The best shape of cluster for the t–J model on the hyperkagome lattice at n = 1/2

Spin-½ electrons move on an infinite three-dimensional lattice with sites A, B, C, D, E and F in each cell, and the operators c are projected so that no site is doubly occupied. Each cell's bonds, with the far end's cell offset in brackets, are A–B, A–C, A–D, B–C, B–E, C–F, D–B(1,0,0), D–E(1,0,0), E–C(0,1,0), E–F(0,1,0), F–A(0,0,1), F–D(0,0,1). Each site has four bonds.

  H = Σ_bonds [−t T_ij + J(S_i·S_j − (1/4) n_i n_j)],

with T_ij = Σ_σ (c†_iσ c_jσ + h.c.), n_i = n_i↑ + n_i↓ and S_i the spin at i. Here t = 1 and J = 1. There are n = 1/2 electrons per site, or 3 per cell, and e is the ground-state energy per site.

Which of these clusters of five sites gives the highest lower bound on e? Sites are named by position, so B100 is site B of cell (1,0,0).
  (a) A000 B000 D000 E000 E100
  (b) A000 B000 C000 D000 E100
  (c) A000 D000 B100 E100 C110
  (d) D000 A100 B100 C100 E100

Bounds are rounded outwards (lower ones down, upper ones up). Gaps come from the printed numbers.

Averaging a ground state over the lattice's symmetries keeps its energy and gives equivalent terms equal means. All sites are equivalent. So if a cluster operator h has the same total coefficient, for each type of term, as one cell of H − μ Σ n_i, then 6e − 3μ = ⟨h⟩, which is at least the lowest level λ of h over all sectors of particle number and Sᶻ. Each bound has its own best μ, and a cluster's means refer to a mixture of the lowest states of h with the right density. A cell has twelve bonds, so with the sites numbered as listed, equal weights are:
cluster | bonds | shape | weight of a bond | of a site
(a) | 12 13 24 35 | path | 3 | 6/5
(b) | 12 13 14 23 45 | triangle, two dangling sites | 12/5 | 6/5
(c) | 12 23 24 34 45 | triangle, two dangling sites | 12/5 | 6/5
(d) | 13 15 23 24 34 35 | two triangles | 2 | 6/5

Upper bounds come from trial states. Uncorrelated sites, filled at random, have energy −0.125. A Fermi sea with one fixed spin direction on each site (a net spin of 0.25 per site) gives e ≤ −0.8771. Separate rods holding 19/24 of the bonds, in matrix-product states of bond dimension 120, give e ≤ −1.0785. A gap is the distance from a lower bound to −1.0785, relative to the energy −0.125 + 1.0785 = 0.9535 gained over the uncorrelated sites.

Each bound is at its best μ. N lists the particle numbers in one optimal mixture, with uncertified probabilities.
cluster | equal weights | optimized weights | gap | N | seconds
(a) | −1.6200 | −1.5866 | 53% | 2 (0.50), 3 (0.50) | 0.1
(b) | −1.6029 | −1.5289 | 47% | 2 (0.50), 3 (0.50) | 0.1
(c) | −1.5673 | −1.5054 | 45% | 2 (0.50), 3 (0.50) | 0.1
(d) | −1.5271 | −1.4452 | 38% | 2 (0.566), 3 (0.368), 4 (0.066) | 0.1

Cluster (d) is best either way. Here a cluster with more bonds always gives the better optimized bound. Reweighting helps (d) most, by 0.0819.

The weights of (a), at μ = −1.41, round to
  h = −7.6(T_12 + T_13)/2 − 4.4(T_24 + T_35)/2 + 6.86(S_1·S_2 + S_1·S_3)/2 + 5.14(S_2·S_4 + S_3·S_5)/2 − 1.88(n_1 n_2 + n_1 n_3)/2 − 1.12(n_2 n_4 + n_3 n_5)/2 + 2.66 n_1 + 4.35(n_2 + n_3)/2 + 1.45(n_4 + n_5)/2.
With 0, 1, 2, … electrons the lowest levels are about 0.00, −3.58, −5.288, −5.291, −4.32, −0.20. The proved minimum gives e ≥ [−5.2914 − 1.41 × 3]/6 = −1.5869. A separate certificate, not shown, has less rounded coefficients, and its own minimum over all particle numbers gives −1.5866.

The weights of (c), at μ = −0.77, round to
  h = −5.41(T_12 + T_45)/2 − 2.98(T_23 + T_34)/2 − 3.61 T_24 + 8.11(S_1·S_2 + S_4·S_5)/2 + 0.16(S_2·S_3 + S_3·S_4)/2 + 3.73 S_2·S_4 − 1.97(n_1 n_2 + n_4 n_5)/2 − 0.4(n_2 n_3 + n_3 n_4)/2 − 0.63 n_2 n_4 + 1.72(n_1 + n_5)/2 + 4(n_2 + n_4)/2 − 1.1 n_3.
The levels are about 0.00, −4.37, −6.719, −6.727, −6.49, −4.86. The proved minimum gives e ≥ [−6.7271 − 0.77 × 3]/6 ≥ −1.5062. A separate certificate with less rounded coefficients gives −1.5054.

For (d), at μ = −0.3, h is the sum over rows of the coefficient times the average of the operators.
operators | equal share | mean at equal shares (uncertified) | optimized coefficient, rounded
T_ij, total −12:
  T_13, T_23, T_34, T_35 | 2/3 | 0.55 | −11.9
  T_15, T_24 | 1/3 | 0.70 | −0.1
S_i·S_j, total 12:
  S_1·S_3, S_2·S_3, S_3·S_4, S_3·S_5 | 2/3 | −0.12 | 12.41
  S_1·S_5, S_2·S_4 | 1/3 | −0.10 | −0.41
n_i n_j, total −3:
  n_1 n_3, n_2 n_3, n_3 n_4, n_3 n_5 | 2/3 | 0.23 | −4.23
  n_1 n_5, n_2 n_4 | 1/3 | 0.13 | 1.23
n_i, total 1.8:
  n_1, n_2, n_4, n_5 | 4/5 | 0.48 | −2.11
  n_3 | 1/5 | 0.58 | 3.91
The levels are about 0.00, −4.69, −7.770, −7.772, −7.772, −5.96. The proved minimum gives e ≥ [−7.7723 − 0.3 × 3]/6 ≥ −1.4454. A separate certificate with less rounded coefficients gives −1.4452. Equal weights let ⟨T_15⟩ exceed ⟨T_13⟩ by 0.15, and the optimum brings both to about 0.58.

The gap 0.3667 of (d) splits among the terms of H by the difference of their uncertified means:
term | coefficient per site | mean in the bound | in the best trial state | part of the gap
T_ij | −2 | 0.577 | 0.417 | 0.320
S_i·S_j | 2 | −0.097 | −0.069 | 0.056
n_i n_j | −0.5 | 0.193 | 0.210 | −0.009

Two shapes can share H, each adding its own λ. Pairing (d) with (a), (b) or (c) gains nothing at this precision.

Result: −1.4452 ≤ e ≤ −1.0785, a gap of 38%. The lower bound comes from the separate certificate for cluster (d). The best mean-field energy found, −0.8771, is too high by 0.2014 to 0.5681.

With J set to zero, the optimized bounds become (a) −1.3334, (b) −1.2713, (c) −1.2450 and (d) −1.1706, so the lead is unchanged.